Bottom of the lowest band, from local energies, in a hexagonal lattice with plane group p31m

A particle in the infinite continuum has H = −∇² + V, where

V = −0.2 C₁ + 0.2 C₂
C₁ = cos x + cos y + cos(x − y)
C₂ = sin(2x − y) − sin(x − 2y) − sin(x + y)

The coordinates are the phases bᵢ·r of the cell's reciprocal basis, so ∇² = ∂x² + ∂x∂y + ∂y², with energies in units of ħ²b₁²/2m. Reciprocal vectors G = (h, j) have integer entries, and |G|² = h² + hj + j². Bound the least energy E₀, which is measured from V's mean.

Bounds are rounded outwards (lower ones down, upper ones up). Percentages come from the printed numbers.

Term by term V ≥ −(0.2×3 + 0.2×3) = −1.2, and subdividing the cell proves V ≥ v = −0.601. To improve on E₀ ≥ −0.601, write H = (∇ + ∇S)†·(∇ + ∇S) + ε, with S real and periodic. Here ε = V + ∇²S − |∇S|² is the local energy of exp(−S). The first term is nonnegative and annihilates exp(−S), so min ε ≤ E₀ ≤ max ε (Barta).

Build S from C₁ and C₂. Each symmetrized wave C below has −∇²C = tC, so its coefficient in ∇Cᵢ·∇Cⱼ is that in CᵢCⱼ times (tᵢ + tⱼ − t)/2.

wave | t | size at most
C₁ | 1 | 3
C₂ | 3 | 3
C₃ = cos(2x − y) + cos(x − 2y) + cos(x + y) | 3 | 3
C₄ = cos 2x + cos 2y + cos(2x − 2y) | 4 | 3
C₅ = sin(3x − 2y) + sin(3x − y) − sin(2x − 3y) − sin(2x + y) − sin(x − 3y) − sin(x + 2y) | 7 | 6
C₆ = cos 3x + cos 3y + cos(3x − 3y) | 9 | 3
C₇ = cos(4x − 2y) + cos(2x − 4y) + cos(2x + 2y) | 12 | 3

C₁² = 3/2 + C₁ + C₃ + (1/2) C₄, so |∇C₁|² = 3/2 + (1/2) C₁ − (1/2) C₃ − (1/2) C₄
C₁C₂ = (1/2) C₅, so ∇C₁·∇C₂ = −(3/4) C₅
C₂² = 3/2 − C₃ + C₆ − (1/2) C₇, so |∇C₂|² = 9/2 − (3/2) C₃ − (3/2) C₆ + (3/2) C₇

For S = s₁C₁ + s₂C₂, ε has mean −1.5 s₁² − 4.5 s₂², and its terms include C₁ times −0.2 − s₁ − 0.5 s₁² and C₂ times 0.2 − 3 s₂.

The coefficients −0.2 and 1/15 would make ∇²S cancel V. Tuned for a term-by-term estimate, S = −0.2 C₁ + 0.066 C₂ gives
ε = −0.079602 − 0.02 C₁ + 0.002 C₂ + 0.026534 C₃ + 0.02 C₄ − 0.0198 C₅ + 0.006534 C₆ − 0.006534 C₇.
The waves add up to at most 0.36361 in size, so E₀ ≥ −0.4433.

Tuned for the true minimum, S = −0.17 C₁ + 0.055 C₂ gives
ε = −0.0569625 − 0.04445 C₁ + 0.035 C₂ + 0.0189875 C₃ + 0.01445 C₄ − 0.014025 C₅ + 0.0045375 C₆ − 0.0045375 C₇.
At (0, π/2), ε ≈ −0.1397, and subdivision proves −0.1560 ≤ ε ≤ 0.089 everywhere.

Since min ε is concave in S, it can be maximized numerically, and then proved by subdivision. The listed waves join S in order of their terms' sizes in the last ε above. The shortfall is measured from the upper end of −0.088117 ≤ E₀ ≤ −0.088116, which Ritz's method and a Schur complement give in 499 fully symmetric functions (the ground state is positive, so it has that symmetry).

waves in S | rounded coefficients of C₁, C₂ | E₀ ≥ | relative shortfall | time
C₁ and C₂ | −0.17, 0.056 | −0.1550 | 76% | 17 ms
+ C₃, C₅ | −0.19, 0.061 | −0.1253 | 42% | 35 ms
+ C₄, C₆, C₇ | −0.21, 0.064 | −0.1014 | 15% | 36 ms
+ 7 more from the previous row's ε | −0.20, 0.065 | −0.0963 | 9.3% | 0.2 s
+ 14 more from the previous row's ε | −0.20, 0.066 | −0.0937 | 6.3% | 0.8 s

Second-order perturbation theory gives −0.2²×(3/2)/1 − 0.2²×(3/2)/3 ≈ −0.08000, which is provably too high, by about 9.2% of |E₀|.

Scale V by λ, and compare the first row's bound and relative shortfall with those of the Schur complement on the 4 functions of least t, which lowers λV among the rest to a floor proved afresh for each λ. Barta's bounds use the unrounded coefficients.

λ | E₀ at most | floor of λV | rounded coefficients in S | Barta | Schur
0.25 | −0.005177489 | −0.151 | −0.052, 0.016 | −0.01040 (101%) | −0.005177552 (0.0012%)
1 | −0.088116 | −0.601 | −0.17, 0.056 | −0.1550 (76%) | −0.088193 (0.087%)
4 | −1.106 | −2.41 | −0.40, 0.15 | −1.29 (17%) | −1.142 (3.3%)
16 | −6.92 | −9.61 | −0.83, 0.38 | −7.13 (3.0%) | −8.77 (27%)

Barta's bound is the higher only at λ = 16.